Density-matrix bounds for HBeNH₂ as the Be–N bond stretches, (8e, 9o)

The model geometry is planar C2v, with these bond lengths in Å: Be–N 1.51; Be–H1 1.34; N–H2, N–H3 1.01. Angles: N–Be–H1 180°, H2–N–Be 125°. From there Be–N is set to r = 1.3, 1.51, 1.8, 2.2, 2.6, 3 and 3.8 Å, the pieces moving rigidly. At each point H is the Coulomb Hamiltonian of 8 electrons in the 9 natural orbitals of a ¹A₁ CASSCF/def2-SVP solution, with 3 inner orbitals (3 a₁) kept full. The orbitals are instead those of ¹B₁ at 3.8 Å. This finite model is defined by its integrals in double precision, and its lower bounds say nothing about the continuum.

Orbitals at 1.51 Å (C2v labels; main atomic weights; outer means beyond the valence shells):
1 (a₁): σ(Be–N, N–H); N 2s 69%, H2/H3 1s 24%
2 (a₁): σ(Be–N, N–H); N 2p 74%, H2/H3 1s 16%
3 (b₂): σ(N–H); N 2p 61%, H2/H3 1s 38%
4 (b₁): N 2pπ
5 (b₁): partly outer N p
6 (b₂): σ*(N–H); H2/H3 1s 57%, N 2p 36%
7 (a₁): σ*(Be–N, N–H); H2/H3 1s 47%, N 2p 22%
8 (a₁): σ*(Be–N); Be 2p 26%, Be 2s 26%, N 2s 18%, non-valence 16%
9 (b₂): outer

E(r) is H's lowest singlet eigenvalue, in millihartree (mEh) from −70.795 hartree. The correlation energy will mean its depth below Φ, the closed-shell determinant of these orbitals with most weight in that state (or the lowest, where none has any). How do the lower bounds hold up along this path, and do MP2 or coupled cluster fall below them?

Energy bounds are rounded outwards (lower ones down, upper ones up), and MP2, CCSD and CCSD(T) energies towards E. The bounds' gaps, and the percentages that follow, come from the printed numbers.

⟨H⟩ is linear in the one- and two-electron density matrices (the moments), so its minimum under conditions that every state obeys is a lower bound, here certified in interval arithmetic. The minimizing moments are called the optimum. With annihilators a, occupations n = a†a and their total N, ⟨B†B⟩ ≥ 0 for any linear combination B of monomials aa (D), a†a† (Q) or a†a (G). For aaa (T1) or a†aa (T2), the three-electron terms cancel in ⟨B†B + BB†⟩ ≥ 0. The moments are spin-invariant, and obey the sum rules ⟨X(N − 8)⟩ = ⟨XS_z⟩ = 0 for X = 1 or a†a.

Full CI gives the trial state Ψ, which is numerically exact, so the gaps below are the lower bounds' own slack.
r | state | natural occupations | weight of Φ | correlation energy | E ≤
1.3 Å | ¹A₁ | 1.99 1.98 1.97 1.97 0.02 0.02 0.02 0.02 0.01 | 0.96 | 115 | −81.808
1.51 Å | ¹A₁ | 1.98 1.97 1.97 1.97 0.03 0.02 0.02 0.02 0.01 | 0.95 | 119 | −119.635
1.8 Å | ¹A₁ | 1.98 1.97 1.97 1.97 0.03 0.03 0.02 0.02 0.01 | 0.95 | 125 | −95.199
2.2 Å | ¹A₁ | 1.98 1.97 1.97 1.96 0.04 0.03 0.02 0.02 0.00 | 0.94 | 131 | −26.908
2.6 Å | ¹A₁ | 1.98 1.97 1.97 1.94 0.06 0.03 0.03 0.02 0.00 | 0.93 | 136 | 37.786
3 Å | ¹A₁ | 1.98 1.97 1.97 1.87 0.13 0.03 0.02 0.02 0.00 | 0.90 | 144 | 87.134
3.8 Å | ¹B₁ | 1.99 1.98 1.97 1.00 1.00 0.03 0.02 0.01 0.00 | < 0.01 | 363 | 83.500
At 3.8 Å, Φ is a poor reference. It may lie well above the Hartree–Fock determinant, which would make the relative gaps there look smaller.

Lower bounds, with each gap as a share of the correlation energy:
r | DQ | DQG | DQG+T1 | DQG+T1+T2
1.3 Å | −813 (636%) | −98.59 (15%) | −88.00 (5.4%) | −82.195 (0.34%)
1.51 Å | −889 (647%) | −137.72 (15%) | −126.20 (5.5%) | −120.073 (0.37%)
1.8 Å | −912 (653%) | −115.02 (16%) | −102.34 (5.7%) | −95.723 (0.42%)
2.2 Å | −887 (657%) | −48.6 (17%) | −34.91 (6.1%) | −27.546 (0.49%)
2.6 Å | −835 (642%) | 14.7 (17%) | 28.82 (6.6%) | 37.075 (0.52%)
3 Å | −762 (590%) | 62.4 (17%) | 76.79 (7.2%) | 86.417 (0.50%)
3.8 Å | −629 (196%) | 62.0 (5.9%) | 72.78 (3.0%) | 83.078 (0.12%)
mean seconds | 0.2 | 0.4 | 0.9 | 6.6

Next is the DQG optimum, uncertified. An eigenvalue is the least value of a condition's mean square over B with coefficients of norm 1 (– if above −10⁻⁵).
r | DQG gap | largest difference from Ψ's occupations | T1 eigenvalue | T2 eigenvalue | gap closed by T1
1.3 Å | 16.782 | 0.0070 | −0.0061 | −0.010 | 63%
1.51 Å | 18.085 | 0.0074 | −0.0071 | −0.012 | 64%
1.8 Å | 19.821 | 0.0077 | −0.0084 | −0.014 | 64%
2.2 Å | 21.692 | 0.0086 | −0.010 | −0.016 | 63%
2.6 Å | 23.086 | 0.012 | −0.011 | −0.016 | 61%
3 Å | 24.734 | 0.026 | −0.011 | −0.016 | 58%
3.8 Å | 21.5 | 0.034 | −0.0069 | −0.011 | 50%

At 1.51 Å, Ψ has the leading weights |222200000⟩ 0.953, |222020000⟩ 0.0053, |211201100⟩ 0.0046 (digits are occupations of that point's natural orbitals, in order). The DQG optimum violates T2, for example on orbitals 1 [σ(Be–N, N–H)], 3 [σ(N–H)], 4 [N 2pπ], 6 [σ*(N–H)] and 8 [σ*(Be–N)]. Take B₁ = a†₄↓a₈↑a₃↑ and B₂ = a†₄↓a₆↑a₁↑ (braces are anticommutators).
rounded mean of | Ψ | DQG
{B₁†, B₁} = n₃↑(1−n₄↓)n₈↑ + (1−n₃↑)n₄↓(1−n₈↑) = n₄↓ − n₃↑n₄↓ + n₃↑n₈↑ − n₄↓n₈↑ | 0.0128 | 0.0113
{B₂†, B₂} = n₁↑(1−n₄↓)n₆↑ + (1−n₁↑)n₄↓(1−n₆↑) | 0.0066 | 0.0013
{B₁†, B₂} = [(1−n₄↓) + n₄↓]a†₃↑a†₈↑a₆↑a₁↑ = a†₃↑a†₈↑a₆↑a₁↑ | −0.0061 | −0.0062
In the last column the cross term's size exceeds the Cauchy–Schwarz limit √(0.0113×0.0013) = 0.0038. For B = B₁ + 2B₂, ⟨B†B + BB†⟩ = 0.0113 + 4×0.0013 − 4×0.0062 = −0.0083, against 0.0148 in Ψ. Alone, this 2×2 block gives E ≥ −137.67, closing 0.3% of the gap.

That optimum also violates T1, for example on orbitals 4 [N 2pπ], 5 [partly outer N p] and 8 [σ*(Be–N)]. Take B₁ = a₈↓a₈↑a₅↑ and B₂ = a₅↑a₄↓a₄↑.
rounded mean of | Ψ | DQG
{B₁†, B₁} = n₅↑n₈↑n₈↓ + (1−n₅↑)(1−n₈↑)(1−n₈↓) = 1 − n₅↑ − n₈↑ − n₈↓ + n₅↑n₈↑ + n₅↑n₈↓ + n₈↑n₈↓ | 0.9742 | 0.9746
{B₂†, B₂} = n₄↑n₄↓n₅↑ + (1−n₄↑)(1−n₄↓)(1−n₅↑) | 0.0010 | −0.0003
{B₁†, B₂} = [n₅↑ + (1−n₅↑)]a†₈↑a†₈↓a₄↓a₄↑ = a†₈↑a†₈↓a₄↓a₄↑ | −0.0232 | −0.0300
The last column's −0.0003 for B₂ is already impossible, and the cross term makes it worse. For B = B₁ + 19B₂, ⟨B†B + BB†⟩ = 0.9746 − 361×0.0003 − 38×0.0300 = −0.2737, against 0.4536 in Ψ. Alone, this 2×2 block gives E ≥ −137.69, closing 0.2% of the gap.

At 3 Å, where the DQG gap is largest in mEh, Ψ has the leading weights |222200000⟩ 0.899, |222020000⟩ 0.058, |212110100⟩ 0.0058. The DQG optimum violates T1, for example on orbitals 1 [σ(N–H)], 7 [outer N p] and 8 [σ*(N–H)]. Take B₁ = a₈↑a₇↑a₁↓ and B₂ = a₈↑a₇↓a₁↑.
rounded mean of | Ψ | DQG
{B₁†, B₁} = n₁↓n₇↑n₈↑ + (1−n₁↓)(1−n₇↑)(1−n₈↑) = 1 − n₁↓ − n₇↑ − n₈↑ + n₁↓n₇↑ + n₁↓n₈↑ + n₇↑n₈↑ | 0.0049 | 0.0001
{B₂†, B₂} = n₁↑n₇↓n₈↑ + (1−n₁↑)(1−n₇↓)(1−n₈↑) | 0.0030 | −0.0007
{B₁†, B₂} = [n₈↑ + (1−n₈↑)]a†₁↓a†₇↑a₇↓a₁↑ = a†₁↓a†₇↑a₇↓a₁↑ | 0.0006 | 0.0023
The last column's −0.0007 for B₂ is already impossible, and the cross term makes it worse. For B = B₁ − B₂, ⟨B†B + BB†⟩ = 0.0001 − 0.0007 − 2×0.0023 = −0.0052, against 0.0067 in Ψ. Alone, this 2×2 block gains next to nothing.

That optimum also violates T2, for example on orbitals 1 [σ(N–H)], 4 [σ(Be–N)] and 5 [σ*(Be–N)]. For B = a†₁↓a₅↑a₄↑, {B†, B} = (1−n₁↓)n₄↑n₅↑ + n₁↓(1−n₄↑)(1−n₅↑) = n₁↓ − n₁↓n₄↑ − n₁↓n₅↑ + n₄↑n₅↑ has the mean 0.002 in Ψ, but −0.002 in that optimum. Alone, this inequality gains next to nothing.

At 3.8 Å, Ψ has the leading weights |222110000⟩ 0.969, |211111100⟩ 0.0076, |220112000⟩ 0.0047. The DQG optimum violates T2, for example on orbitals 2, 3 [σ(N–H)], 4 [on Be] and 6, 7 [σ*(N–H)]. Take B₁ = a†₄↓a₆↑a₃↑ and B₂ = a†₄↓a₇↑a₂↑.
rounded mean of | Ψ | DQG
{B₁†, B₁} = n₃↑(1−n₄↓)n₆↑ + (1−n₃↑)n₄↓(1−n₆↑) = n₄↓ − n₃↑n₄↓ + n₃↑n₆↑ − n₄↓n₆↑ | 0.0032 | 0.0018
{B₂†, B₂} = n₂↑(1−n₄↓)n₇↑ + (1−n₂↑)n₄↓(1−n₇↑) | 0.0026 | 0.0003
{B₁†, B₂} = [(1−n₄↓) + n₄↓]a†₃↑a†₆↑a₇↑a₂↑ = a†₃↑a†₆↑a₇↑a₂↑ | −0.0020 | −0.0024
In the last column the cross term's size exceeds the Cauchy–Schwarz limit √(0.0018×0.0003) = 0.0007. For B = B₁ + B₂, ⟨B†B + BB†⟩ = 0.0018 + 0.0003 − 2×0.0024 = −0.0027, against 0.0018 in Ψ. Alone, this 2×2 block, the better of two tried, gives E ≥ 62.2, closing 0.9% of the gap.

MP2, CCSD (iterated from the CISD amplitudes) and CCSD(T) are floating-point values for the same H, on the restricted Hartree–Fock solution that Φ relaxes to. A – means that the method was not run, the reference being too poor, or did not converge.
r | HOMO–LUMO gap (hartree) | MP2 | CCSD | CCSD(T)
1.3 Å | 1.14 | −72.9 | −81.12 | −81.35
1.51 Å | 1.10 | −110.8 | −118.86 | −119.11
1.8 Å | 0.98 | −86.5 | −94.28 | −94.57
2.2 Å | 0.78 | −18.4 | −25.75 | −26.13
2.6 Å | 0.62 | 46.8 | 39.22 | 38.70
3 Å | 0.44 | 101.4 | 89.2 | 88.18
3.8 Å | – | – | – | –
All the values shown lie above the upper bounds, and so above E.

One point's lower bound and another's upper bound enclose E(3.8 Å) − E(1.51 Å), which the trial energies put at 203.135.
conditions | at least | at most | width over that
DQG | 62.0 − (−119.635) = 181.635 | 83.500 − (−137.72) = 221.22 | 19%
DQG+T1 | 72.78 − (−119.635) = 192.415 | 83.500 − (−126.20) = 209.7 | 8.5%
DQG+T1+T2 | 83.078 − (−119.635) = 202.713 | 83.500 − (−120.073) = 203.573 | 0.42%
DQG proves that 1.51 Å is the lowest of these points in this orbital space, whereas DQ cannot rule out 1.3 Å, 1.8 Å, 2.2 Å, 2.6 Å, 3 Å or 3.8 Å.